Enclosing the natural occupation numbers of triplet BeN⁺

BeN⁺ has a bond of 1.59 Å, with z pointing from Be to N. Ĥ is the Coulomb Hamiltonian of 6 electrons (4 more are frozen) in 8 orbitals: 3σ² 4σ² 1π² of Hartree–Fock (ROHF) in cc-pVTZ, and the 4 virtual combinations closest to the ANO-RCC-MB space. Its rounded integrals define a finite-basis problem, not the continuum one. Energies are in mEh, with totals counted from E(ROHF) = −68.685 Eh. The spin-averaged Fock levels are 3σ −1227 (79% on N), 4σ −706 (88% on N), 1π −421 (91% on N), 5σ −301 (95% on Be), 2π −120 (91% on Be) and 6σ 172 (71% on Be). Percentages are uncertified weights of orbitals on atoms and, below, of vectors in excitations i → a of the ROHF determinant (only the largest are listed).

ψ is the lowest of 384 ³A₂ states (in C₂v), and n₁ ≥ … ≥ n₈ are the eigenvalues of its spin-summed one-electron density matrix. Given sharp floors L under its energy and β under the next level, bound them from the energies E and occupations of trial states φ: Ritz vectors in the Hartree–Fock determinant's Krylov spaces. Bounds are rounded outwards. Widths are taken from the printed bounds; other table entries, intermediate steps and diagnostics use unrounded values.

As an exception, sums of occupations come from their rounded bounds. The margin (±) from Weyl's inequality is rounded up.

The second ³A₂ level (85% 4σ → 5σ), rounded down, is β = 65. A verified Cholesky factorization of Ĥ − β plus a rank-one term proves that only ψ lies below it (this step needs the whole matrix, and is not timed below). A converged Temple bound gives L ≈ −36.638. By Eckart, the angle between φ and ψ has sin²θ ≤ (E − L)/(β − L). Half of any orbital's occupation is a probability, sin²α, and no measurement separates two states by more than their angle, so α moves by at most θ. By min–max this holds for each n_k.

Krylov 8 lies 0.90463 above L, so θ ≤ arcsin √(0.90463/101.638) ≈ 0.09449. Its n₅ = 0.0444 has α = 0.1496, so ψ's lies between 2 sin²(0.1496 − θ) and 2 sin²(0.1496 + θ), in [0.006, 0.117]. Its n₂ = 1.9517 has α = 1.4147, so ψ's lies between 2 sin²(1.4147 − θ) and 2 sin²(1.4147 + θ), in [1.877, 1.993]. Weyl's inequality with the trace distance gives only n₅ = 0.0444 ± 0.189, which does not even prove it positive. The last column divides by the uncertified true n₅ = 0.0564.
φ | dimension | ms to find φ | E − L | θ ≤ | true θ (uncertified) | n₂ of φ | of ψ | n₅ of φ | of ψ | width/n₅
ROHF | 1 | <0.1 | 36.6 | 0.644 | 0.27 | 2 | [1.279, 2] | 0 | [0, 0.721] | 13
Krylov 2 | 2 | 0.8 | 9.35 | 0.309 | 0.20 | 1.9776 | [1.676, 2] | 0.0222 | [0, 0.324] | 5.7
Krylov 4 | 4 | 1 | 3.61 | 0.190 | 0.16 | 1.9657 | [1.801, 2] | 0.0330 | [0, 0.196] | 3.5
Krylov 6 | 6 | 2 | 2.01 | 0.142 | 0.12 | 1.9586 | [1.841, 2] | 0.0384 | [0, 0.154] | 2.7
Krylov 8 | 8 | 2 | 0.905 | 0.0945 | 0.081 | 1.9517 | [1.877, 1.993] | 0.0444 | [0.006, 0.117] | 2.0
Krylov 12 | 12 | 3 | 0.140 | 0.0372 | 0.023 | 1.9428 | [1.915, 1.965] | 0.0515 | [0.030, 0.078] | 0.85
Krylov 16 | 16 | 4 | 0.00191 | 0.00434 | 0.0015 | 1.9378 | [1.9347, 1.9408] | 0.0561 | [0.0532, 0.0591] | 0.10

With Krylov 16's θ ≤ 0.00434:
occupation | φ's natural orbital | in φ | α | in ψ
n₁ | 95% 3σ | 1.9869 | 1.4897 | [1.9854, 1.9883]
n₂ | 95% 4σ | 1.9378 | 1.3935 | [1.9347, 1.9408]
n₃, n₄ | 100% 1π | 0.9910 | 0.7809 | [0.982, 1]
n₅ | 74% 5σ | 0.0561 | 0.1683 | [0.0532, 0.0591]
n₆, n₇ | 100% 2π | 0.0142 | 0.0845 | [0.0128, 0.0158]
n₈ | 74% 6σ | 0.0088 | 0.0665 | [0.0077, 0.0101]

The weak occupations, from n₅ on, add up to [0.086, 0.101], while 6 less the others gives [0.070, 0.116]. Between 0.02 and 1.98, a common rule for choosing active orbitals, lie n₂ to n₅, and provably no others. Lowering L by 0.1 would widen n₅ to [0.037, 0.079], by 1 to [0.009, 0.140] and by 10 to [0, 0.414].

Varying Be–N, with new orbitals, Krylov 16 gives:
Be–N | E − L | β − L | θ ≤ | n₂ of φ | of ψ | n₅ of φ | of ψ
1.40 Å | 0.000847 | 114 | 0.00273 | 1.9749 (4σ) | [1.9736, 1.9761] | 0.0216 (5σ) | [0.0204, 0.0227]
1.59 Å | 0.00191 | 102 | 0.00434 | 1.9378 (4σ) | [1.9347, 1.9408] | 0.0561 (5σ) | [0.0532, 0.0591]
1.90 Å | 0.0175 | 94 | 0.0137 | 1.7988 (4σ) | [1.782, 1.815] | 0.1931 (5σ) | [0.177, 0.210]
2.10 Å | 0.0257 | 97 | 0.0163 | 1.6852 (4σ) | [1.661, 1.709] | 0.3076 (5σ) | [0.284, 0.332]
2.50 Å | 0.0206 | 100 | 0.0144 | 1.5028 (4σ) | [1.477, 1.528] | 0.4928 (5σ) | [0.468, 0.518]

So n₅ rises at each step from 1.40 Å to 2.50 Å.